Spectral gap of a quantum graph with twelve vertices and 19 wires

The wires are AB, AD, BC, GJ, HI of length 1; DF, EH, FG, HL of length 2; BI, CD, DE, IJ of length 3; AC, AK, EF, EK, GK, JK of length 4. The Hamiltonian is −d²/dx², with ψ continuous and outgoing slopes that add up to zero at each vertex, so λ₁ = 0. Bound the gap λ₂. How far does it rise when two vertices are merged?

Bounds are rounded outwards (lower ones down, upper ones up). Percentages and ratios come from the printed bounds.

Cutting HL disconnects the graph, so rearrangement compares it only with an interval of the same length 49 (Nicaise): λ₂ ≥ π²/2401 ≥ 0.00411.

From above, take ψ linear on each wire, with A = 9, B = 10, C = 12, D = 7, E = −1, F = −1, G = −8, H = −1, I = 0, J = −9, K = −8, L = −1.

wire | ℓ | ∫ψ′² | ∫ψ | ∫ψ²
AB | 1 | 1 | 19/2 | 271/3
AC | 4 | 9/4 | 42 | 444
AD | 1 | 4 | 8 | 193/3
AK | 4 | 289/4 | 2 | 292/3
BC | 1 | 4 | 11 | 364/3
BI | 3 | 100/3 | 15 | 100
CD | 3 | 25/3 | 57/2 | 277
DE | 3 | 64/3 | 9 | 43
DF | 2 | 32 | 6 | 86/3
EF | 4 | 0 | −4 | 4
EH | 2 | 0 | −2 | 2
EK | 4 | 49/4 | −18 | 292/3
FG | 2 | 49/2 | −9 | 146/3
GJ | 1 | 1 | −17/2 | 217/3
GK | 4 | 0 | −32 | 256
HI | 1 | 1 | −1/2 | 1/3
HL | 2 | 0 | −2 | 2
IJ | 3 | 27 | −27/2 | 81
JK | 4 | 1/4 | −34 | 868/3
all | 49 | 489/2 | 15/2 | 2119

With its mean removed, λ₂ ≤ (489/2)/(2119 − (15/2)²/49) = 47922/415099 ≤ 0.1155.

On all such functions, ∫ψ′² − 0.114∫ψ² has the diagonal (2.12, 2.143, 1.279, 1.825, 0.8393, 0.946, 1.484, 1.81, 1.401, 1.279, 0.392, 0.424) and the off-diagonals −1.019 for ℓ = 1, −0.538 for ℓ = 2, −0.3903 for ℓ = 3 and −0.326 for ℓ = 4. Of its pivots 2.12, 1.65, 0.393, −0.848, 1.02, 1.28, 1.26, 1.52, 0.985, 0.401, 0.032, 0.134, one is negative, so these functions' gap exceeds 0.114. The rest of a general ψ vanishes at the vertices, adds its energy without a cross term, and costs at least π²/16. By Cauchy–Schwarz, 1/λ₂ ≤ 1/0.114 + 16/π², so λ₂ ≥ 0.09621. Dividing the wires into equal elements, the same two arguments give:

length | nodes | lower | upper | width/upper | time
1 | 42 | 0.1036 | 0.1048 | 1.1% | 9 ms
1/2 | 91 | 0.10383 | 0.10411 | 0.27% | 9 ms
1/4 | 189 | 0.103870 | 0.103939 | 0.066% | 30 ms
1/8 | 385 | 0.103879 | 0.103897 | 0.017% | 0.2 s

On a wire of length ℓ, a solution of energy k² is fixed by its end values, which allows an exact count. The number of levels below k² is Σ⌊kℓ/π⌋ plus the number of negative Gaussian pivots of the vertex matrix with diagonal Σ cot kℓ and off-diagonals −1/sin kℓ.

Here every kℓ is below π, so only the pivots count.

k | pivots, A to L | count
0.3223 | 6.57, 5.16, 1.22, −2.66, 3.15, 3.97, 3.92, 4.77, 3.11, 1.26, 0.0020, 0.134 | 1
0.32231 | 6.57, 5.16, 1.22, −2.66, 3.15, 3.97, 3.92, 4.77, 3.11, 1.26, 0.0013, −0.059 | 2

The count alone gives 0.1038772 ≤ λ₂ ≤ 0.1038838, and its lower bound is 25 times the first one. The elements' best lower bound is sharper, so in all 0.103879 ≤ λ₂ ≤ 0.1038838.

Merging is one constraint, so the new gap lies between λ₂ and λ₃. The same count gives λ₃ ≤ 0.1435, and is repeated for eight of the 66 pairs, starting where the trial ψ differs most.

merged | trial ψ at its vertices | new λ₂ ≥ | new λ₂ ≤ | change of midpoint
C with J | 12, −9 | 0.14200 | 0.14201 | +37%
D with J | 7, −9 | 0.14247 | 0.14248 | +37%
B with F | 10, −1 | 0.12082 | 0.12083 | +16%
I with J | 0, −9 | 0.11303 | 0.11304 | +8.8%
I with K | 0, −8 | 0.10896 | 0.10897 | +4.9%
H with K | −1, −8 | 0.10758 | 0.10759 | +3.6%
F with I | −1, 0 | 0.10400 | 0.10401 | +0.12%
F with L | −1, −1 | 0.10389 | 0.10390 | +0.01%

Among these, the largest rise is 37%, for D with J.